Intermediate Hamiltonians for a harmonic trap with a Gaussian plug

In the continuum in three dimensions, H = −½∇² + V(r) (ħ = 1, unit mass), with V(r) = r²/2 + e^(−0.5r²). Bound the lowest level E with ℓ = 0 and with ℓ = 1, by splitting off a solvable harmonic Hamiltonian H₀ and projecting the rest on N functions. Errors, in brackets, are relative to the kinetic energy.

Bounds are rounded outwards (lower ones down, upper ones up). Errors come from the printed numbers; those marked "under" are worst cases, rounded up.

Write H = H₀ + W with W > 0. By Cauchy–Schwarz, W ≥ Σ|i⟩(B⁻¹)ᵢⱼ⟨j| for any N functions, where Bᵢⱼ = ⟨i|1/W|j⟩. Bazley takes H₀'s lowest eigenstates, so the levels are bounded below by those of an N×N matrix, but capped at the first level of H₀ that is left out. Ritz's upper bound uses ⟨i|W|j⟩ in place of B⁻¹. Integrals and eigenvalues are enclosed in interval arithmetic, and errors are measured from the middle of a validated node count's interval. The tables give that matrix's lowest eigenvalue, the cap, and the resulting bounds.

For ℓ = 0, 2.016246937 < E < 2.016246938, with a kinetic energy near 0.624, and the next level is between 3.831792 and 3.831794, with a kinetic energy near 1.65. The base potential 0.5r² − 0.25 leaves W = 0.25 + e^(−0.5r²). H₀'s levels begin 5/4, 3.25 and 5.25, and its first two reduced radial functions are r e^(−r²/2) and (1 − 2r²/3)r e^(−r²/2). In the first, ⟨1/W⟩ ≈ 1.410214, whose inverse 0.709112 replaces ⟨W⟩ = 1/4 + 2√6/9 ≈ 0.794331. For N = 2, with normalized functions, B ≈ [[1.410214, −0.5386563], [−0.5386563, 2.249421]] and B⁻¹ ≈ [[0.780503, 0.186903], [0.186903, 0.489315]].
N | matrix's lowest | cap | lower | Ritz | lower, next level
1 | 1.9591 | 3.25 | 1.959 (9.2%) | 2.045 (4.6%) | 3.25 (35%)
2 | 2.010299 | 5.25 | 2.0102 (0.97%) | 2.01714 (0.14%) | 3.759 (4.4%)
3 | 2.015832 | 7.25 | 2.01583 (0.067%) | 2.016281 (0.0055%) | 3.815 (1.0%)
4 | 2.0162311 | 9.25 | 2.016231 (0.0026%) | 2.01624765 (0.00011%) | 3.8292 (0.16%)
6 | 2.016246344 | 53/4 | 2.01624634 (0.000096%) | 2.016246966 (4.6×10⁻⁶%) | 3.831769 (0.0015%)

Lowering the base to 0.5r² − 3.2 makes W more nearly constant, but lowers the caps. In its lowest state, ⟨1/W⟩ ≈ 0.268180, whose inverse 3.72884 replaces ⟨W⟩ = 3.2 + 2√6/9 ≈ 3.74433. For N = 2, with normalized functions, B ≈ [[0.268179805, −0.0164968870], [−0.0164968870, 0.285421090]] and B⁻¹ ≈ [[3.74214648, 0.216290141], [0.216290141, 3.51609656]].
N | matrix's lowest | cap | lower | Ritz | lower, next level
1 | 2.0288 | 0.3 | 0.30 (275%) | 2.045 (4.6%) | 0.30 (214%)
2 | 2.0161559 | 2.3 | 2.016155 (0.015%) | 2.01714 (0.14%) | 2.30 (93%)
3 | 2.0162245 | 4.3 | 2.016224 (0.0037%) | 2.016281 (0.0055%) | 3.83136 (0.026%)
4 | 2.016245981 | 6.3 | 2.01624598 (0.00015%) | 2.01624765 (0.00011%) | 3.83163 (0.0099%)
6 | 2.0162468668 | 10.3 | 2.016246866 (0.000011%) | 2.016246966 (4.6×10⁻⁶%) | 3.8317913 (under 0.0002%)
The cap sets the lower bound on E at N = 1.
The lowered base gives the better lower bound on E at N = 2, 3, 4 and 6.

For ℓ = 1, 2.84262799 < E < 2.84262800, with a kinetic energy near 1.11, and the next level is between 4.759518 and 4.759519, with a kinetic energy near 2.16. With the base 0.5r² − 0.25, H₀'s levels begin 9/4, 4.25 and 6.25, and its first two reduced radial functions are r²e^(−r²/2) and (1 − 2r²/5)r²e^(−r²/2). In the first, ⟨1/W⟩ ≈ 1.850025, whose inverse 0.540533 replaces ⟨W⟩ = 1/4 + 4√6/27 ≈ 0.612887. For N = 2, with normalized functions, B ≈ [[1.850025, −0.6698414], [−0.6698414, 2.548889]] and B⁻¹ ≈ [[0.597374, 0.156988], [0.156988, 0.433584]].
N | matrix's lowest | cap | lower | Ritz | lower, next level
1 | 2.7905 | 4.25 | 2.790 (4.7%) | 2.863 (1.8%) | 4.25 (24%)
2 | 2.83405 | 6.25 | 2.8340 (0.78%) | 2.8439 (0.11%) | 4.696 (2.9%)
3 | 2.84162 | 8.25 | 2.8416 (0.093%) | 2.842709 (0.0073%) | 4.741 (0.86%)
4 | 2.8425422 | 41/4 | 2.842542 (0.0077%) | 2.8426325 (0.00041%) | 4.7559 (0.17%)
6 | 2.842627825 | 57/4 | 2.84262782 (0.000016%) | 2.842628002 (under 2×10⁻⁶%) | 4.759452 (0.0031%)

Lowering the base to 0.5r² − 3.2 makes W more nearly constant, but lowers the caps. In its lowest state, ⟨1/W⟩ ≈ 0.2816495, whose inverse 3.55051 replaces ⟨W⟩ = 3.2 + 4√6/27 ≈ 3.56289. For N = 2, with normalized functions, B ≈ [[0.28164946, −0.015163824], [−0.015163824, 0.29079246]] and B⁻¹ ≈ [[3.560509, 0.1856683], [0.1856683, 3.448561]].
N | matrix's lowest | cap | lower | Ritz | lower, next level
1 | 2.85051 | 1.3 | 1.30 (139%) | 2.863 (1.8%) | 1.30 (160%)
2 | 2.842424 | 3.3 | 2.84242 (0.019%) | 2.8439 (0.11%) | 3.30 (68%)
3 | 2.8425681 | 5.3 | 2.842568 (0.0054%) | 2.842709 (0.0073%) | 4.75897 (0.025%)
4 | 2.84262202 | 7.3 | 2.8426220 (0.00054%) | 2.8426325 (0.00041%) | 4.75929 (0.011%)
6 | 2.8426279744 | 11.3 | 2.842627974 (under 3×10⁻⁶%) | 2.842628002 (under 2×10⁻⁶%) | 4.7595134 (0.00024%)
The cap sets the lower bound on E at N = 1.
The lowered base gives the better lower bound on E at N = 2, 3, 4 and 6.